Three proposed lower bounds for 3 spin-polarized electrons in a 3D trap

In the 3D continuum and in oscillator units, 3 spin-polarized electrons have H = Σ (pᵢ² + rᵢ²)/2 + Σ 0.3/rᵢⱼ, with three pairs. E is the lowest energy.
Test these claims.
(a) The ground state without repulsion, at 13/2, has a mean rᵢⱼ² of 5. By Jensen's inequality E ≥ 13/2 + 0.9/√5.
(b) Keep 0.9 of the trap with the kinetic energy, which scales the energy without repulsion, 13/2, and 0.1 with the repulsion, for a classical minimum: E ≥ (13/2)·√0.9 + 0.1^(1/3)·1.35/0.9^(1/3).
(c) Add a neutralizing ball of radius 2.3. The field's energy is positive, so Σ 1/rᵢⱼ ≥ 0.9·3²/2.3 − Σ rᵢⱼ²/(2·2.3³), and E ≥ 3/2 + 5·√(1 − 0.9/2.3³) + 2.43/2.3.

Final and intermediate bounds are rounded outwards (lower ones down, upper ones up) unless marked otherwise, with their coefficients rounded in the safe direction. Gaps come from the printed bounds.

1. A determinant. Fill the unit oscillator's orbitals, labelled by Cartesian quanta: (0,0,0) (1,0,0) (0,1,0) for all spins parallel. The pair distribution follows from the form factors ⟨a|e^(ik·r)|b⟩, quoted without e^(−x/2), where x = k²/2. Each mode contributes the Laguerre polynomial Lₙ(y) on the diagonal, and the squared modulus (m!/n!)y^(n−m)[Lₘ^(n−m)(y)]² between m < n quanta, with y half the square of that component of k. The squared form factors between different orbitals average to x/3 for (0,0,0)(1,0,0), (0,0,0)(0,1,0); x²/15 for (1,0,0)(0,1,0).
Averaged over directions, the square of the diagonal form factors' sum is 9 − 4x + 8x²/15.
Exchange removes the sum of all squared moduli, 3 + 8x²/15.
Halving the rest, Σ⟨e^(ik·rᵢⱼ)⟩ = (3 − 2x)e^(−x). By Fourier transformation, xʲe^(−x) adds to ⟨rˢ⟩ the Gaussian's value times (−s/2)(1 − s/2)…(j − 1 − s/2).
In Σ⟨1/rᵢⱼ⟩ the powers of x count as 1, 1/2 times √(2/π), which gives (3 − 1)·√(2/π) ≤ 1.5958.
No particle can lose a quantum, so the centre of mass is in its ground state, and the relative motion has the oscillator energy 2 + 3 = 5, half of it kinetic.

2. The upper bound. Stretching only the relative coordinates by t gives ⟨H⟩ ≤ 3/2 + 5/(2t²) + 5t²/2 + 0.47874/t. At t = 1.024, E ≤ 6.9732.

3. A bound that holds. 1/r is convex in r², so 1/r ≥ 3/(2d) − r²/(2d³) for any d > 0, which leaves a solvable oscillator. The sum of rᵢⱼ² is the particle number times the sum of squared distances from the centre of mass, so only the relative modes soften, to a frequency Ω. Here Ω² = 1 − 0.9/d³ and the constant is 1.35/d. Filling shells, the relative modes give at least 5Ω. At and near the optimized d:
d = 2.1: Ω = √(1 − 0.9/2.1³) ≥ 0.9501 and E ≥ 3/2 + 5·0.9501 + 1.35/2.1 ≥ 6.8933
d = 2.3: Ω = √(1 − 0.9/2.3³) ≥ 0.9623 and E ≥ 3/2 + 5·0.9623 + 1.35/2.3 ≥ 6.8984
d = 2.9: Ω = √(1 − 0.9/2.9³) ≥ 0.9813 and E ≥ 3/2 + 5·0.9813 + 1.35/2.9 ≥ 6.8720

4. The claims.
(a) comes to about 6.9025, which the bounds here don't decide. The argument fails. Jensen's inequality needs the mean rᵢⱼ² of the interacting state, which is free to expand.
(b) comes to 6.8154 (rounded down), and is sound. The trap is at least Σ rᵢⱼ²/6, and each of the 3 terms 0.1r²/6 + 0.3/r is bounded by its own minimum.
(c) comes to 7.3680 (rounded down), and is false: the trial state lies at least 0.3948 below it. The field's energy includes each electron's own, which has to be made finite by smearing and then subtracted. With balls, that takes off at least 0.9·3^(4/3)/2.3.

Result: 6.8984 ≤ E ≤ 6.9732. Relative to the trial energy's rise above the free level, 6.9732 − 13/2 = 0.4732, the gaps are 15.8% (tangent) and 33.3% (claim (b)).